Stark shift of benzofuran at 150 kV/cm

Treat benzofuran (SMILES c1ccc2occc2c1) as a rigid rotor with principal axes a, b and c, ignoring nuclear spin. Its calculated dipole (B3LYP/def2-SVPD) is 0.25 D along the a axis and 0.7 D along the b axis. With no angular momentum about the field, a state is a function of the field's direction n = (x, y, z) in the frame (a, b, c). In GHz, with its rounded rotational constants, a coupling of 0.5034 per D·kV/cm and L = −i n×∇ on the unit sphere,

H = 3.91 L_x² + 1.65 L_y² + 1.16 L_z² − 18.9x − 52.9y.

Bound its lowest eigenvalue E, and how well 150 kV/cm orients the dipole. All claims are about this model, not about experiment.

Bounds, including derived ones and any figure marked "at least", are rounded outwards (lower ones down, upper ones up), and the field term's minimum is rounded down. Gaps and percentages come from the printed bounds.

The field term alone gives E ≥ −56.1750. To use the kinetic energy, take Barta's bound E ≥ min Hψ/ψ with ψ = exp(k·n). The linear part of this local energy is (2.81k_x − 18.9)x + (5.07k_y − 52.9)y, when k_z = 0, and the rest is −3.91(n×k)_x² − 1.65(n×k)_y² − 1.16(n×k)_z². Cancelling the linear part, with k ≈ (6.73, 10.4, 0), proves E ≥ −501, worse than before. The better choice k = (1, 2.4, 0) has

Hψ/ψ ≈ −16.09x − 40.732y − 6.682x² + 5.568xy − 1.16y² − 24.172z².

Add 24.18(x² + y² + z² − 1), which is zero, and complete the squares:

17.5(x + 0.1591y − 0.4598)² + 22.58(y − 0.8454)² + 0.0084z² − 44.014.

Done in exact fractions, this gives E ≥ −44.02.

From above, k = (1.3, 3.2, 0) has |⟨n⟩| = coth 2|k| − 1/(2|k|) = 0.855242, with |k| = 3.45398, and energy (0.855242/3.45398)(1.405·1.3² + 2.535·3.2² − 18.9·1.3 − 52.9·3.2). Hence E ≤ −40.98.

For a convergent ladder, keep the spherical harmonics up to J, and within the rest replace the field term by its minimum, about −56.1750. That lowers H and leaves only shell J + 1 coupled; higher shells lie above 1.16(J + 2)(J + 3) − 56.1750. At J = 0 the coupled levels solve E = −18.9²/[3(−53.36 − E)] − 52.9²/[3(−51.10 − E)], the rest of shell 1 lies at −50.61, and the bound is the least of all these.

J | lower | Ritz (upper) | gap/|E| | time
0 | −68 | 0 | 164% | 4 ms
1 | −61 | −30 | 75% | 4 ms
2 | −53 | −38 | 36% | 6 ms
3 | −45.0 | −40.7 | 10% | 7 ms
4 | −41.58 | −41.26 | 0.77% | 7 ms
5 | −41.357 | −41.335 | 0.053% | 9 ms
6 | −41.3445 | −41.3433 | 0.0029% | 10 ms
7 | −41.343943 | −41.343891 | 0.00013% | 10 ms
8 | −41.343923 | −41.343920 | 7.3×10⁻⁶% | 20 ms

So the exponentials miss E by 6.5% from below and 0.88% from above, and the ladder passes them at J = 4 and J = 4. Second-order perturbation theory, −(18.9²/2.81 + 52.9²/5.07)/3 = −226, is too low by at least 180. Harmonic libration about the field, with quanta 11.42 and 20.26, gives half their sum less 56.1750, or −40.34, too high by at least 1.0. Taken alone, the dipole along a gives [−12.343, −12.342] and the dipole along b gives [−38.202, −38.201]; their sum is too low by at least 9.1.

E is concave in the field, and its slope against the relative field is −√(18.9² + 52.9²)⟨cos⟩, for the angle between dipole and field. At 148.5 and 151.5 kV/cm it is at least −40.86186 and −41.8264, against at most −41.34392 midway. So (−40.86186 + 41.34392)/0.01 ≤ √(18.9² + 52.9²)⟨cos⟩ ≤ (−41.34392 + 41.8264)/0.01, and for benzofuran ⟨cos⟩ lies in [0.85814, 0.85889]. The last Ritz state has ⟨n⟩ = (0.322, 0.797, 0), uncertified, for a dipole along (0.336, 0.942, 0). The next eigenvalue of this H, 2.81 above E without a field, lies in [−29.82519, −29.82514] by the last row's matrices, which is 11.5187 to 11.5188 above it.

Gaps and ratios use the printed bounds unless stated. Intermediate decimals and uncertified values are each rounded from full precision. The comparisons with E use the table's best bounds, which are tighter than the worked exponentials'.